Ground state of 11 particles with the Coulomb repulsion 1/r on a spherical cap

11 identical classical particles lie on the part z ≥ −1/2 of the sphere ρ² + z² = 1 (ρ is the distance from the z axis). Each of the 55 pairs adds v = 1/r, with r the straight-line distance. Enclose the lowest energy E₀ over all configurations.

Bounds, including the cost of any other n, are rounded outwards (lower ones down, upper ones up). Gaps come from the printed bounds.

The tangent in r² at r = 1.48 gives v ≥ 1.0135 − 0.15424r² (rounded outwards). All points lie in a ball of squared radius 1, so Σ_pairs r² ≤ 121, and E₀ ≥ 37.07. A regular 11-gon at ρ = 1 has the distances 0.563, 1.081, 1.511, 1.819, 1.98. Unrounded, they give v = 1.775, 0.9248, 0.6616, 0.5497, 0.5051, so E₀ ≤ 48.58.

The best of 600 numerical descents (point group C5v), with its particles grouped by place on the meridian, and with distances and energies from the unrounded positions:
particles | ρ | z | azimuths φ (°) | nearest r | Σv within
1 | 0 | 1 | – | 1.087 | 0
5 | 0.912 | 0.41 | 0 72 144 216 288 | 1.064 | 7.5438
5 | 0.866 | −0.5 | 36 108 180 252 324 | 1.018 | 7.9465
Pairs between rows add 4.6013 (1 with 2), 2.8868 (1 with 3), 17.7795 (2 with 3). The total, verified and rounded up, gives E₀ ≤ 40.7579.

Let K(x, x′) = Σ_m K_m(s, s′) cos m(φ − φ′), s being the place on the meridian. If each K_m is a positive semidefinite form in a few functions of s, then Σ_ij K, with i = j included, is a sum of squares. Subtracting it and sharing the one-body terms among the pairs gives E₀ ≥ 55 min [v − 2K(x, x′) + W(x) + W(x′)] with W = −K(x, x)/10. With functions adapted to the trial configuration above, a semidefinite program picks K at sampled positions, and the minimum is then bounded rigorously on small cells that cover all positions. Its dual, the relaxed optimum, is a pair distribution that no configuration need have. The table gives its (uncertified) particle count and mean z in zones cut midway between the rows above. Gaps are relative to 11a|v′(a)| = 10.4, with a = 1.06 the median nearest distance.
functions for m = 0, 1, … | relaxed optimum | lower bound | gap | seconds
3 1 1 | 2 at 0.87, 1.7 at 0.7, 7.3 at −0.46 | 37.06 | 36% | 5.2
4 2 2 1 | 0.69 at 0.9, 4.85 at 0.48, 5.46 at −0.5 | 40.086 | 6.5% | 5.1
5 4 3 2 2 1 | 0.86 at 1, 4.9 at 0.44, 5.24 at −0.5 | 40.7351 | 0.22% | 4.9
7 6 5 4 4 3 2 1 | 1 at 1, 4.95 at 0.41, 5.05 at −0.5 | 40.7559 | 0.019% | 9.1
10 8 8 7 6 5 5 4 3 2 1 | 1 at 1, 5 at 0.41, 5 at −0.5 | 40.7566 | 0.013% | 9.9

A harmonic costs nothing on a thin ring where its own sum vanishes. On the trial's first row of 5, the unrounded angles give Σ_ij cos m(φ − φ′) = 0, 0, 0, 0, 25, 0, 0, 0, 0, 25 for m = 1 to 10. Most of the best kernel's gap of 0.0013 is lost in passing from sampled positions to whole cells.

The number n of particles with z > cos(3π/16) ≈ 0.831 is 1 in the trial and 1 in the best kernel's relaxed optimum. Once n is fixed, pairs with two, one or no particles there can have separate minima. For n = 1 a new kernel gives 10 × 0.7452317 + 45 × 0.7400971 ≥ 40.7566. One more kernel is made for n = 0 and one for n = 2 to 11 together (21 s in all), and each n takes the best bound from any kernel, the earlier ones included:
n | E, at least
0 | 40.9186
1 | 40.7566
2 | 40.8991
3 | 41.0331
4 to 11 | 41.1509
Every ground state thus has n = 1, and any other n costs at least 0.14 more. In all, 40.7566 ≤ E₀ ≤ 40.7579, a gap of 0.013% against the tangent's 35%.